Quantum free energy of scalar vibrations on the hyperoctagon lattice with two types of bond at T = 1/2

The infinite hyperoctagon lattice has sites A, B, C and D in each cell (r₁,r₂,r₃). With a bare letter meaning cell 0, the bonds of type 1 are the translates of A–B, A–C(1,0,0) and A–D(0,0,−1); those of type 2 are the translates of B–C, B–D and C–D(0,1,0). Each site has one displacement u, with mass 1. Bonds have energy ½κ(u − u′)², with κ = 3 on type 1 and 1 on type 2. With ħ and Boltzmann's constant 1, bound W, the excess of the quantum over the classical free energy per mode.

Bounds are rounded outwards (lower ones down, upper ones up), and the gaps between them come from the printed numbers.

W is the mean of g = T ln(sinh y/y), y = √x, over the eigenvalues x = ω² of D, the matrix of force constants. As a sum of T ln(1 + x/ν²) over Matsubara frequencies ν, g(x) has derivatives of alternating sign. The absolute entries of D map the site weights (2, 1, 1, 1) to (27, 13, 13, 13), at most 27/2 times as much, so x ≤ 27/2.

Summing the squares in a row of Dᵏ gives the diagonal of D²ᵏ.
At A, D²: 9² + 3×3² = 108; D⁴: 108² + 3×42² + 6×3² = 17010; D⁶: 1350² + 3×540² + 6×57² + 6×9² + 6×3² = 2717334; D⁸: 17010² + 3×6864² + 6×855² + 6×252² + 6×72² + 12×27² + 6×9² + 6×3² = 435491154.
At B, C and D, D²: 5² + 3² + 2×1² = 36; D⁴: 42² + 36² + 2×10² + 2×9² + 2×3² + 2×1² = 3442; D⁶: 540² + 326² + 2×171² + 2×96² + 2×57² + 2×15² + 8×9² + 2×3² + 2×1² = 482406; D⁸: 6864² + 3442² + 2×2493² + 2×992² + 2×855² + 8×216² + 2×181² + 2×72² + 4×27² + 2×20² + 16×9² + 2×3² + 2×1² = 75276306.

For k = 0, 1, …, the moments mₖ = ⟨xᵏ⟩ begin 1, 6, 54, 582, 6834, 83556, 1041138, 13090608. The means of (27/2 − x)xᵏ begin 15/2, 27, 147, 1023, 8703, 86868.

A Gauss, Radau or Lobatto rule replaces the spectrum by a few weighted nodes with the same moments up to order K, fixing none, one or both ends of x's range as nodes. The others are the roots of a polynomial that is orthogonal under the weight which vanishes at those ends. The rule integrates a Hermite interpolant of g, whose remainder has one sign, so rules with a node at 0 give lower bounds and the others upper bounds.
K = 1: Lobatto gives (5/9) g(0) + (4/9) g(27/2), so W ≥ 0.373.
   Gauss gives g(6), so W ≤ 0.427.
K = 2: Radau gives (1/3) g(0) + (2/3) g(9), so W ≥ 0.4019.
   Radau gives (25/33) g(18/5) + (8/33) g(27/2) ≈ 0.20493 + 0.20353, so W ≤ 0.4085.
K = 3: Lobatto gives (83/441) g(0) + 0.61562 g(49/9) + (256/1305) g(27/2) ≈ 0 + 0.24115 + 0.16469, so W ≥ 0.40584.
   Gauss, from the roots of 3x² − 43x + 96, gives 0.63257 g((43 − √697)/6) + 0.36743 g((43 + √697)/6) ≈ 0.13435 + 0.27239, so W ≤ 0.40674.
K = 4: Radau, from the roots of 8x² − 133x + 421, gives (55/421) g(0) + 0.585782 g(4.25385) + 0.2835770 g(12.37115) ≈ 0 + 0.184267 + 0.221977, so W ≥ 0.40624.
   Radau, from the roots of 83x² − 823x + 1336, gives 0.479986 g(2.0452) + 0.355597 g(7.8705) + 0.164417 g(27/2) ≈ 0.07686 + 0.19150 + 0.13804, so W ≤ 0.40640.
K = 5: Lobatto, from the roots of 167x² − 2350x + 6467, gives 0.1100 g(0) + 0.5479666 g(3.752678) + 0.21192678 g(10.319179) + 0.1301295 g(27/2) ≈ 0 + 0.1539279 + 0.1431116 + 0.1092501, so W ≥ 0.406289.
   Gauss, from the roots of 110x³ − 2113x² + 9863x − 9096, gives 0.2915795 g(1.221614) + 0.454345 g(5.36091) + 0.2540753 g(12.62657) ≈ 0.0285604 + 0.1755713 + 0.2021829, so W ≤ 0.406315.
K = 6: Radau, from the roots of 1516x³ − 31090x² + 168665x − 228979, gives 0.05912 g(0) + 0.3097573 g(2.063512) + 0.38230154 g(5.7794324) + 0.24882222 g(12.664971) ≈ 0 + 0.05001814 + 0.15780416 + 0.19848668, so W ≥ 0.406308.
   Radau, from the roots of 25604x³ − 471401x² + 2093185x − 1788392, gives 0.2700570 g(1.119452) + 0.4638233 g(5.130720) + 0.2051459 g(12.16105) + 0.0609738 g(27/2) ≈ 0.0243146 + 0.1724268 + 0.1583796 + 0.0511905, so W ≤ 0.406312.

Gaps are relative to the last row's midpoint, W ≈ 0.406.
K | W ≥ | W ≤ | gap/W
6 | 0.4063089 | 0.4063116 | 0.00067%
7 | 0.40630981 | 0.40631028 | 0.00012%
8 | 0.406310068 | 0.406310150 | 2.0×10⁻⁵%
These rules and 16 exact moments took 0.09 s. The Wigner–Kirkwood series begins 1/2 − 3/20 + 97/945 − 1139/12600 ≈ 0.3622. At K = 8, knowing only x ≤ 27 gives W ≤ 0.406310199, and having no ceiling W ≤ 0.406310277, which multiply the gap by 1.6 and 2.5.

Doubling the mass of every D changes the moments to 1, 43/8, 745/16, 15667/32, 357105/64, …, and K = 8 then gives 0.366484967 ≤ W′ ≤ 0.366485027. The reduced isotopic partition-function ratio r per D has ln r = 4(W − W′)/T, so 0.3186003 ≤ ln r ≤ 0.3186015, where Bigeleisen and Mayer's first-order formula gives 0.417.